Closed-walk bounds for the Γ-matrix Kitaev model on the pendant-spin Cairo pentagonal lattice, K = (2, 3, 2, 1)

Spins 3/2, each with five anticommuting Hermitian matrices Γ that square to 1, sit on the infinite Cairo pentagonal lattice with one extra site hanging from every site. Its 2D cell has twelve sites (A1, A2, B1 to B4, C1, C2, D1 to D4), and B3(1,0) is B3 shifted by (1,0) cells. Each cell's 16 bonds form four symmetry classes:
class 1, K₁ = 2: A1–B1, A1–B2, A1–B3(1,0), A1–B4, A2–B1(0,1), A2–B2(−1,1), A2–B3, A2–B4 (making a connected net)
class 2, K₂ = 3: B1–B3, B2–B4(0,−1) (making dimers)
class 3, K₃ = 2: A1–C1, A2–C2 (to the pendant sites, making dimers)
class 4, K₄ = 1: B1–D3, B2–D4, B3–D1, B4–D2 (to the pendant sites, making dimers)
A site uses a different Γ for each of its bonds in H = Σ K ΓᵢΓⱼ. Bound the ground-state energy per site, e, without assuming a flux sector.

Bounds are rounded outwards (lower ones down, upper ones up). Gaps come from the printed bounds.

Kitaev's mapping turns H into free Majorana fermions with conserved bond signs uᵢⱼ = −uⱼᵢ = ±1. For the best signs, e = −⟨|ε|⟩/2, averaged over the eigenvalues ε of Mᵢⱼ = iKuᵢⱼ. Row sums show |ε| ≤ 10. The moments μₙ = ⟨εⁿ⟩ count closed walks, and odd loops cancel against their reverses. Let w₁, w₂, w₃ be the mean product of iu around these loops, from −1 (π flux) to 1:
w₁: A1–B2–B4(0,−1)–A2(0,−1)–B1–B3–A2–B4, eight octagons a cell
w₂: A1–B4–A2–B1(0,1)–A1(0,1)–B2(0,1)–A2(1,0)–B3(1,0), two octagons a cell
w₃: A1–B1–B3–A2–B1(0,1)–A1(0,1)–B3(1,1)–B1(1,1)–A2(1,0)–B3(1,0), two decagons a cell
With ΣK² = 20 at A1, 18 at B1, 4 at C1 and 1 at D1,
  μ₂ = 31/3
  μ₄ = 301
  μ₆ = 31618/3
  μ₈ = 401029 + 6144w₁ + (2048/3)w₂
  μ₁₀ = 48054451/3 + 798720w₁ + 94720w₂ + 7680w₃
  μ₁₂ = 660447606 + 66668544w₁ + 8308736w₂ + 1271808w₃ + 558080v
where −1 ≤ v ≤ 1 averages the 30 further loops a cell that 12 steps can trace.

Cauchy–Schwarz gives e ≥ −√μ₂/2 ≥ −1.6073. An even polynomial that touches t = |ε| from above at 3/2 and 6 uses more:
  84564 + 46413t² − 1368t⁴ + 16t⁶ − 121500t = (2t − 3)²(t − 6)²(261 + 60t + 4t²) ≥ 0.
Averaging gives 121500⟨|ε|⟩ ≤ 963079/3 for any flux. So e ≥ −963079/729000 > −1.3211.

For a trial sector, take u = 1 along each bond as listed, but −1 on A1–B1, repeated in every cell. Then w₁ = −1, w₂ = −1 and w₃ = 1, and this sector has μ₄ = 301 and μ₆ = 31618/3. Hölder's inequality gives e ≤ −√(μ₂³/μ₄)/2 ≤ −0.9572, and polynomials under |ε| of degree 8, 12, 16 and 60 give −1.0830, −1.1132, −1.1245 and −1.1773. An uncertified band sum is −1.1807.

Any even polynomial above |ε| on [0, 10] bounds e from below once every loop is given its worst flux. A linear program picks one of each degree, and Sturm's theorem checks it. The last two columns describe the uncertified optimum, and like the gap they use the loop relations.
degree | loop types | e ≥ | with loop relations | relative gap to −1.1773 | touches at t | w₁, w₂, w₃
2 | 0 | −1.6073 | −1.6073 | 37% | 3.2 | –
4 | 0 | −1.5132 | −1.5132 | 29% | 2.9, 10.0 | –
6 | 0 | −1.3197 | −1.3197 | 12% | 1.6, 6.0 | –
8 | 2 | −1.3083 | −1.3083 | 11% | 1.5, 5.9, 10.0 | −1, −1
10 | 3 | −1.2514 | −1.2511 | 6.3% | 1.1, 4.5, 6.5 | −0.09, 0.81, 1
12 | 8 | −1.2465 | −1.2456 | 5.8% | 1.0, 4.4, 6.4, 10.0 | −0.08, 0.84, 1
14 | 24 | −1.2285 | −1.2259 | 4.1% | 0.9, 3.8, 5.6, 6.8 | 0.58, −0.55, 0.55
16 | 72 | −1.2267 | −1.2234 | 3.9% | 0.9, 3.7, 5.5, 6.8, 10.0 | 0.74, −0.48, 0.48
18 | 233 | −1.2172 | −1.2122 | 3.0% | 0.7, 3.1, 4.9, 6.1, 6.9 | 0.33, 0.11, −0.11
Two loops of type 1 merge into one of type 2, whose sign is minus their product. That relation requires 2w₁ + w₂ ≤ 1. Without the relations, the optimum at degree 18 has w₁ = 1 and w₂ = 1, which makes the left side 3.

The best lower bound is the table's entry for degree 18 with loop relations, from a separate polynomial that isn't printed. So −1.2122 ≤ e ≤ −1.1773. The 0.0349 between the bounds is too wide for this energy argument to fix the sign of w₁, w₂ or w₃.